Sturmian bounds for H₁₀⁹⁺ as a piece of the honeycomb lattice

Nuclei 1–10, each of charge 1, are fixed in the xy plane at (0,0), (1,1), (3,1), (4,0), (6,0), (7,1), (9,1), (10,0), (12,0) and (13,1), with x in units of 0.25 and y in units of 0.25√3. An electron in ℝ³, at distances r₁, …, r₁₀ from them, has H = −½Δ − 1/r₁ − … − 1/r₁₀ in atomic units. We enclose its ground energy E.

Bounds are rounded outwards (lower ones down, upper ones up), and the ratios Mv/v up for E's lower bound and down for its upper one. Gaps and percentages of −E come from the printed bounds.

The point group C₂h makes the sites within {1,10}, {2,9}, {3,8}, {4,7} and {5,6} equivalent. The table gives the distances Rᵢⱼ, the potential of the other charges Zⱼ, and ⟨H⟩ (rounded up) in each nucleus's own 1s orbital. Distances, overlaps and matrices are shown rounded, but used unrounded.
site | to 1,10 | to 2,9 | to 3,8 | to 4,7 | to 5,6 | Σ Zⱼ/Rᵢⱼ | 1s energy
1 | 3.28 | 0.5, 3 | 0.866, 2.5 | 1, 2.29 | 1.5, 1.80 | 6.85 | −5.44
2 | 0.5, 3 | 2.78 | 0.5, 2.29 | 0.866, 2 | 1.32, 1.5 | 8.21 | −5.85
3 | 0.866, 2.5 | 0.5, 2.29 | 1.80 | 0.5, 1.5 | 0.866, 1 | 9.37 | −6.47
4 | 1, 2.29 | 0.866, 2 | 0.5, 1.5 | 1.32 | 0.5, 0.866 | 9.67 | −6.67
5 | 1.5, 1.80 | 1.32, 1.5 | 0.866, 1 | 0.5, 0.866 | 0.5 | 9.95 | −6.88
Site 5 gives E ≤ −6.88, and merging all 10 units of charge gives E ≥ −50.

In the inner product of −½Δ + k²/2, k/rᵢ = Σₙ Pᵢₙ/n, where Pᵢₙ projects on the n² Sturmians of shell n about site i (hydrogen orbitals, all with exponent k). So H ≥ −k²/2 exactly when K = Σ ZᵢPᵢₙ/n is at most k (Birman–Schwinger). Past shell N, replacing 1/n by 1/(N+1) raises K and gives a lower bound on E, while replacing it by 0 gives an upper bound. As Σₙ Pᵢₙ = 1, either leaves a finite matrix.

For N = 1, K ≤ 5 + ½Σ ZᵢPᵢ₁, and that sum's nonzero eigenvalues are those of Mᵢⱼ = S(Rᵢⱼ)Zⱼ, with the overlap S(R) = (1+kR)e^(−kR). For a positive v, the top one lies between the least and greatest (Mv)ᵢ/vᵢ (Collatz–Wielandt). At k = 5.8, S(0.5) = 0.215, S(0.866) = 0.040, S(1) = 0.021, S(1.32) = 0.0040, S(1.5) = 0.0016 and the rest are under 0.0005. Here are M, with its columns summed over equivalent sites, and a v:
M | 1,10 | 2,9 | 3,8 | 4,7 | 5,6 | v | Mv/v
1 | 1.000 | 0.215 | 0.040 | 0.021 | 0.002 | 1 | 1.277
2 | 0.215 | 1.000 | 0.215 | 0.040 | 0.006 | 1 | 1.475
3 | 0.040 | 0.215 | 1.000 | 0.216 | 0.060 | 1 | 1.532
4 | 0.021 | 0.040 | 0.216 | 1.004 | 0.254 | 1 | 1.535
5 | 0.002 | 0.006 | 0.060 | 0.254 | 1.215 | 1 | 1.537
So K ≤ 5 + 1.537/2 ≤ 5.8, and E ≥ −16.82.
For the upper bound, K ≥ Σ ZᵢPᵢ₁. At k = 2.9, S(0.5) = 0.575, S(0.866) = 0.285, S(1) = 0.215, S(1.32) = 0.104, S(1.5) = 0.069, S(1.80) = 0.033, S(2) = 0.021, S(2.29) = 0.0099, S(2.5) = 0.0059, S(2.78) = 0.0028, S(3) = 0.0016 and S(3.28) = 0.00078. Here are M, with its columns summed over equivalent sites, and a v:
M | 1,10 | 2,9 | 3,8 | 4,7 | 5,6 | v | Mv/v
1 | 1.001 | 0.576 | 0.291 | 0.225 | 0.102 | 6 | 2.973
2 | 0.576 | 1.003 | 0.585 | 0.306 | 0.173 | 8 | 2.979
3 | 0.291 | 0.585 | 1.033 | 0.644 | 0.500 | 11 | 2.909
4 | 0.225 | 0.306 | 0.644 | 1.104 | 0.860 | 12 | 2.941
5 | 0.102 | 0.173 | 0.500 | 0.860 | 1.575 | 13 | 2.944
So K reaches 2.909 ≥ 2.9, and E ≤ −4.205.

More shells, with k tuned, give these bounds in interval arithmetic. Only functions invariant under C₂h are needed, as the ground state is positive.
N | functions | tail 10/(N+1) | lower | upper | gap/(−E) | time
1 | 5 | 5 | −16.6 | −4.2 | 131% | 20 ms
2 | 20 | 10/3 | −11.4 | −6.3 | 54% | 20 ms
3 | 50 | 5/2 | −10.1 | −7.6 | 26% | 20 ms
4 | 100 | 2 | −9.68 | −8.56 | 12% | 30 ms
6 | 280 | 10/7 | −9.50 | −9.28 | 2.3% | 60 ms
8 | 600 | 10/9 | −9.469 | −9.413 | 0.59% | 0.3 s
12 | 1820 | 10/13 | −9.460 | −9.448 | 0.13% | 2.9 s
From N = 8 to 12 the gap falls like N^−3.8. The upper bound passes site 5's −6.88 by N = 3. An uncertified Ritz calculation in 466 Gaussians gives −9.456.

A cut only misprices the weight beyond it. Here, uncertified, are the N = 12 trial state's weights ⟨Pᵢₙ⟩ in percent, the Gaussians' ⟨1/rᵢ⟩ = −∂E/∂Zᵢ, and the same derivative of the N = 2 lower bound.
site | n=1 | 2 | 3 | 4 | 5 | 6 | n>6 | ⟨1/rᵢ⟩ | at N=2
1 | 1.3 | 6.6 | 16.2 | 23.2 | 21.9 | 14.8 | 16.0 | 0.676 | 1.32
2 | 3.9 | 12.2 | 21.6 | 24.4 | 18.6 | 10.1 | 9.2 | 0.819 | 1.46
3 | 15.4 | 26.5 | 27.2 | 17.4 | 8.0 | 2.9 | 2.6 | 1.22 | 1.76
4 | 25.1 | 33.5 | 22.7 | 11.7 | 4.2 | 1.4 | 1.4 | 1.47 | 1.94
5 | 38.5 | 39.5 | 16.2 | 3.9 | 1.1 | 0.4 | 0.4 | 1.78 | 2.11
So ⟨−½Δ⟩ ≈ −9.456 + 2×0.676 + 2×0.819 + 2×1.22 + 2×1.47 + 2×1.78 ≈ 2.5. Cutting only some sites from 8 shells to 2 drops the lower bound from −9.469 to −10.11 for {1,10} (6.8% of −E), −9.949 for {2,9} (5.1%), −9.684 for {3,8} (2.3%), −9.600 for {4,7} (1.4%) and −9.514 for {5,6} (0.48%).

Taking one nucleus away, with the others fixed, releases its repulsion less the rise in E:
removed | N | new E | repulsion lost | net energy released
1 | 8 | [−8.843, −8.805] | [6.850, 6.851] | [6.195, 6.246]
2 | 8 | [−8.744, −8.699] | [8.206, 8.207] | [7.445, 7.503]
3 | 8 | [−8.470, −8.414] | [9.367, 9.368] | [8.321, 8.390]
4 | 8 | [−8.287, −8.226] | [9.668, 9.669] | [8.434, 8.508]
5 | 8 | [−7.929, −7.862] | [9.953, 9.954] | [8.355, 8.435]
These bounds don't decide whether losing 4 or 5 releases most.